Order of two Bloch levels at k = (0, 1/2, 1/2) in a body-centred orthorhombic lattice with space group Imma

A particle in the infinite continuum has H = −∇² + V, with

V = −0.6 C₁ − 0.6 C₂ − 0.6 C₃
C₁ = cos x cos z
C₂ = sin y sin z
C₃ = cos 2x sin y sin z

The coordinates are the phases bᵢ·r of the conventional cell's reciprocal basis, so ∇² = ∂x² + 1.5∂y² + 2∂z², with energies in units of ħ²b₁²/2m. Reciprocal vectors G = (h, j, l) have integer entries with h + j + l even, and |G|² = h² + 1.5j² + 2l².

At Bloch vector k = (0, 1/2, 1/2), sector A is even under (x, y, z) → (−x, y, z), and odd under (−x, −y, −z). Sector B is even under (−x, y, z) and (−x, −y, −z). Bound their lowest levels, E_A and E_B, and Δ = E_B − E_A.

Bounds are rounded outwards (lower ones down, upper ones up), and each term in a sum's upper bound is rounded up. Percentages, and bounds on Δ for this V, come from the printed numbers.

Term by term V ≥ −(0.6×1 + 0.6×1 + 0.6×1) = −1.8, and subdividing the cell proves V ≥ v = −1.35.

Sector A has symmetrized waves of kinetic energy 0.875, 1.875, 3.875, …, of which ten are needed.

function | kinetic energy t | mean square
f₁ = sin(y/2 + z/2) | 0.875 | 1/2
f₂ = cos x sin(y/2 − z/2) | 1.875 | 1/4
f₃ = sin(3y/2 − z/2) | 3.875 | 1/2
f₄ = cos 2x sin(y/2 + z/2) | 4.875 | 1/4
f₅ = sin(y/2 − 3z/2) | 4.875 | 1/2
f₆ = cos x sin(y/2 + 3z/2) | 5.875 | 1/4
f₇ = cos 2x sin(3y/2 − z/2) | 7.875 | 1/4
f₈ = sin(3y/2 + 3z/2) | 7.875 | 1/2
f₉ = cos 2x sin(y/2 − 3z/2) | 8.875 | 1/4
f₁₀ = cos 2x sin(3y/2 + 3z/2) | 11.875 | 1/4

C₁f₁ = (1/2) f₂ + (1/2) f₆
C₂f₁ = (1/4) f₁ + (1/4) f₃ − (1/4) f₅ − (1/4) f₈
C₃f₁ = (1/4) f₄ + (1/4) f₇ − (1/4) f₉ − (1/4) f₁₀
Vf₁ = −0.15 f₁ − 0.3 f₂ − 0.15 f₃ − 0.15 f₄ + 0.15 f₅ − 0.3 f₆ − 0.15 f₇ + 0.15 f₈ + 0.15 f₉ + 0.15 f₁₀

So f₁ has energy θ = 0.875 − 0.15 = 0.725, and squared couplings (after normalization) w₂ = 0.3²/2 = 0.045, w₃ = 0.15² = 0.0225, w₄ = 0.15²/2 = 0.01125, w₅ = 0.15² = 0.0225, w₆ = 0.3²/2 = 0.045, w₇ = 0.15²/2 = 0.01125, w₈ = 0.15² = 0.0225, w₉ = 0.15²/2 = 0.01125 and w₁₀ = 0.15²/2 = 0.01125. Orthogonal to f₁, H ≥ t + v ≥ 1.875 − 1.35 = 0.525. By the Schur complement, any E below 0.525 with Σ w/(t + v − E) ≤ θ − E is a lower bound. At E = 0.37 the sum is 0.045/0.155 + 0.0225/2.155 + 0.03375/3.155 + 0.045/4.155 + 0.03375/6.155 + 0.01125/7.155 + 0.01125/10.155 ≤ 0.291 + 0.011 + 0.011 + 0.011 + 0.006 + 0.002 + 0.002 = 0.334, and θ − E = 0.355, so E_A ≥ 0.37. Temple's inequality gives nothing from f₁, since 0.525, the bound on the sector's second level, doesn't exceed θ. V averages 0.225 in f₂, so f₁ + u f₂ has energy (0.725 − 0.3 u + 1.05 u²)/(1 + 0.5 u²), and u = 0.21 gives E_A ≤ 0.70.

Sector B starts at t = 0.875, 1.875, 3.875, …, of which ten are needed.

function | t | mean square
g₁ = cos(y/2 + z/2) | 0.875 | 1/2
g₂ = cos x cos(y/2 − z/2) | 1.875 | 1/4
g₃ = cos(3y/2 − z/2) | 3.875 | 1/2
g₄ = cos 2x cos(y/2 + z/2) | 4.875 | 1/4
g₅ = cos(y/2 − 3z/2) | 4.875 | 1/2
g₆ = cos x cos(y/2 + 3z/2) | 5.875 | 1/4
g₇ = cos 2x cos(3y/2 − z/2) | 7.875 | 1/4
g₈ = cos(3y/2 + 3z/2) | 7.875 | 1/2
g₉ = cos 2x cos(y/2 − 3z/2) | 8.875 | 1/4
g₁₀ = cos 2x cos(3y/2 + 3z/2) | 11.875 | 1/4

C₁g₁ = (1/2) g₂ + (1/2) g₆
C₂g₁ = −(1/4) g₁ + (1/4) g₃ + (1/4) g₅ − (1/4) g₈
C₃g₁ = −(1/4) g₄ + (1/4) g₇ + (1/4) g₉ − (1/4) g₁₀
Vg₁ = 0.15 g₁ − 0.3 g₂ − 0.15 g₃ + 0.15 g₄ − 0.15 g₅ − 0.3 g₆ − 0.15 g₇ + 0.15 g₈ − 0.15 g₉ + 0.15 g₁₀

Here θ = 0.875 + 0.15 = 1.025, and w₂ = 0.3²/2 = 0.045, w₃ = 0.15² = 0.0225, w₄ = 0.15²/2 = 0.01125, w₅ = 0.15² = 0.0225, w₆ = 0.3²/2 = 0.045, w₇ = 0.15²/2 = 0.01125, w₈ = 0.15² = 0.0225, w₉ = 0.15²/2 = 0.01125 and w₁₀ = 0.15²/2 = 0.01125. E must stay below 1.875 − 1.35 = 0.525. At E = 0.44 the sum is 0.045/0.085 + 0.0225/2.085 + 0.03375/3.085 + 0.045/4.085 + 0.03375/6.085 + 0.01125/7.085 + 0.01125/10.085 ≤ 0.530 + 0.011 + 0.011 + 0.012 + 0.006 + 0.002 + 0.002 = 0.574, and θ − E = 0.585, so E_B ≥ 0.44. Temple fails, as 0.525 ≤ θ. V averages −0.225 in g₂, so g₁ + u g₂ has energy (1.025 − 0.3 u + 0.825 u²)/(1 + 0.5 u²), and u = 0.43 gives E_B ≤ 0.96.

So far −0.26 ≤ Δ ≤ 0.59, which leaves the order open. Now let P project on a sector's n functions of least kinetic energy, listed above or not. Ritz's upper bound ignores the rest. Schur's lower bound keeps the couplings to them, but lowers V to −1.35 among them. Aronszajn's lowers W = V + 1.35 ≥ 0 to WP(PWP)⁻¹PW, and also bounds the second level, which Temple's inequality needs.

sector | n | Ritz (upper) | Schur | Aronszajn | Temple | (upper − best lower)/splitting | time
A | 1 | 0.73 | 0.37 | 0.40 | −1.15 | 122% | 4 ms
A | 3 | 0.687 | 0.651 | 0.652 | 0.576 | 13% | 3 ms
A | 7 | 0.6661 | 0.6571 | 0.6573 | 0.6234 | 3.2% | 3 ms
A | 17 | 0.65865 | 0.65852 | 0.65852 | 0.65749 | 0.048% | 4 ms
A | 40 | 0.6585358 | 0.6585331 | 0.6585331 | 0.6584925 | 0.0010% | 7 ms
B | 1 | 1.03 | 0.44 | 0.47 | −4.95 | 207% | 4 ms
B | 3 | 0.953 | 0.919 | 0.920 | 0.756 | 12% | 3 ms
B | 7 | 0.938 | 0.927 | 0.927 | 0.843 | 4.1% | 4 ms
B | 17 | 0.92948 | 0.92930 | 0.92930 | 0.92633 | 0.066% | 5 ms
B | 40 | 0.9293200 | 0.9293183 | 0.9293183 | 0.9292677 | 0.00063% | 8 ms

Hence 0.2707825 ≤ Δ ≤ 0.2707869, and A is lower. Among all the levels at this k (uncertified), E_A is band 1 and E_B is band 2.

First-order perturbation theory gives Δ = 0.3. Second order gives 0.725 − 0.045/1 − 0.0225/3 − 0.03375/4 − 0.045/5 − 0.03375/7 − 0.01125/8 − 0.01125/11 ≈ 0.6478 for A, which is provably too low, by about 4.0% of |Δ|. For B it gives 1.025 − 0.045/1 − 0.0225/3 − 0.03375/4 − 0.045/5 − 0.03375/7 − 0.01125/8 − 0.01125/11 ≈ 0.9478, which is provably too high, by about 6.8% of |Δ|.

With λV in place of V, second order predicts Δ ≈ 0.3 λ.

λ | predicted | certified Δ
−1 | −0.300 | [−0.271, −0.270]
0.25 | 0.0750 | [0.0745, 0.0746]
0.5 | 0.150 | [0.146, 0.147]
1 | 0.300 | [0.270, 0.271]
2 | 0.600 | [0.387, 0.388]
4 | 1.20 | [0.310, 0.311]